Seven quantum particles joined as a network of 12 bonds: bounds from springs

Seven distinguishable particles of mass 1, except that number 6 has mass 4, move in the two-dimensional continuum at zero total momentum. They are bonded along 12, 13, 14, 15, 23, 24, 25, 27, 34, 35, 46, 56, and H = Σpᵢ²/2mᵢ + Σ_bonds v(r), with ħ = 1. Bound the ground-state energy E for v = ln r and v = r.

Bounds are rounded outwards (lower ones down, upper ones up), and the constants in their formulas in the safe direction. Percentages come from the printed numbers.

If the kinetic energy is at least Σap², with each p conjugate to its bond, then E is at least the sum of the lowest levels e(a) of ap² + v. The naive split divides each particle's 1/2m equally among its bonds. Any springs kr²/2 on the bonds give a split that wastes nothing: if their ground state has ⟨r²⟩ = D on a bond, then a = kD²/2 and p = Σₗ⟨rₗ·r⟩pₗ/⟨r²⟩ (optimized Hall–Post). In the tables D, a and e are rounded down in turn, and sums count each bond of a row. For k = 1 the normal modes' z = ω² solve (z − 4)(z − 5)(2z⁴ − 27z³ + 112z² − 141z + 50) = 0, and are 0.604, 1.22, 4, 5, 5.52, 6.16, so Σω = ΣD ≈ 10.95.
bonds | naive a | D | a
12, 23 | 1/8 + 1/10 = 9/40 | 0.875163 | 0.382955
13 | 1/8 + 1/8 = 1/4 | 0.894427 | 0.399999
14, 15, 34, 35 | 1/8 + 1/8 = 1/4 | 0.910175 | 0.414209
24, 25 | 1/10 + 1/8 = 9/40 | 0.889106 | 0.395254
27 | 1/10 + 1/2 = 3/5 | 1.285022 | 0.825640
46, 56 | 1/8 + 1/16 = 3/16 | 0.799509 | 0.319607

For v = ln r, scaling gives e(a) ≥ 0.526508 + (ln a)/2. The best springs obey k ∝ 1/D, solved by iteration (0.06 s) and rounded.
bond | naive e | e at k = 1 | tuned k | D | a | e
12 (×2) | −0.2194 | 0.0465 | 0.86 | 0.95713 | 0.39392 | 0.0607
13 | −0.1667 | 0.0683 | 0.84 | 0.97590 | 0.39999 | 0.0683
14 (×4) | −0.1667 | 0.0858 | 0.83 | 0.98713 | 0.40438 | 0.0738
24 (×2) | −0.2194 | 0.0623 | 0.85 | 0.96691 | 0.39733 | 0.0650
27 | 0.2710 | 0.4307 | 0.43 | 1.90276 | 0.77840 | 0.4012
46 (×2) | −0.3105 | −0.0439 | 1 | 0.82113 | 0.33712 | −0.0172
Summing over bonds gives E ≥ −2.0611 (naive), 0.9720 (k = 1) and 0.9817 (tuned k). Parabolas α + 1.48 kr²/2 that touch v lie above it, so envelope theory gives Σα + Σω ≤ −7.1570 + 9.8476 × √1.48, and E ≤ 4.8232. A Gaussian with variances sD has ⟨H⟩ ≤ 2.4619/s + 6 ln s + 0.70464, so E ≤ 1.3597 at s = 0.41. Write it as exp(−ρ²/4s). Any function of this hyperradius ρ sees at most −0.82064∇² + 12 ln ρ − 13.690 in 12 dimensions, the operator that reproduces those terms, so E ≤ 1.2792.
Thus 0.9817 ≤ E ≤ 1.2792. Relative to ⟨T⟩ = 6, the three splits fall short by 56%, 5.1% and 5.0%, and the envelope misses by 59%. Tuning the springs closes 3% of the gap left at k = 1.

For v = r, scaling gives e(a) ≥ 1.73721 a^(1/3). The best springs obey k ∝ 1/√D, solved by iteration (0.06 s) and rounded.
bond | naive e | e at k = 1 | tuned k | D | a | e
12 (×2) | 1.056 | 1.26154 | 0.94 | 0.907015 | 0.386657 | 1.26559
13 | 1.094 | 1.27998 | 0.93 | 0.926482 | 0.399141 | 1.27907
14 (×4) | 1.094 | 1.29496 | 0.93 | 0.939804 | 0.410702 | 1.29130
24 (×2) | 1.056 | 1.27490 | 0.94 | 0.918655 | 0.396645 | 1.27639
27 | 1.465 | 1.62973 | 0.74 | 1.478858 | 0.809197 | 1.61883
46 (×2) | 0.994 | 1.18774 | 1 | 0.807834 | 0.326297 | 1.19597
Summing over bonds gives E ≥ 13.147 (naive), 15.53791 (k = 1) and 15.53900 (tuned k). Parabolas α + 1.15 kr²/2 that touch v lie above it, so envelope theory gives Σα + Σω ≤ 5.645 + 10.500 × √1.15, and E ≤ 16.905. A Gaussian with variances sD has ⟨H⟩ ≤ 2.6250/s + 14.634 √s, so E ≤ 15.598 at s = 0.505. Functions of its hyperradius see at most −0.87500∇² + 4.3134 ρ in 12 dimensions, so E ≤ 15.584.
Thus 15.53900 ≤ E ≤ 15.584. Relative to the best upper bound, the three splits fall short by 16%, 0.30% and 0.29%, and the envelope misses by 8.5%. Tuning the springs closes 2% of the gap left at k = 1.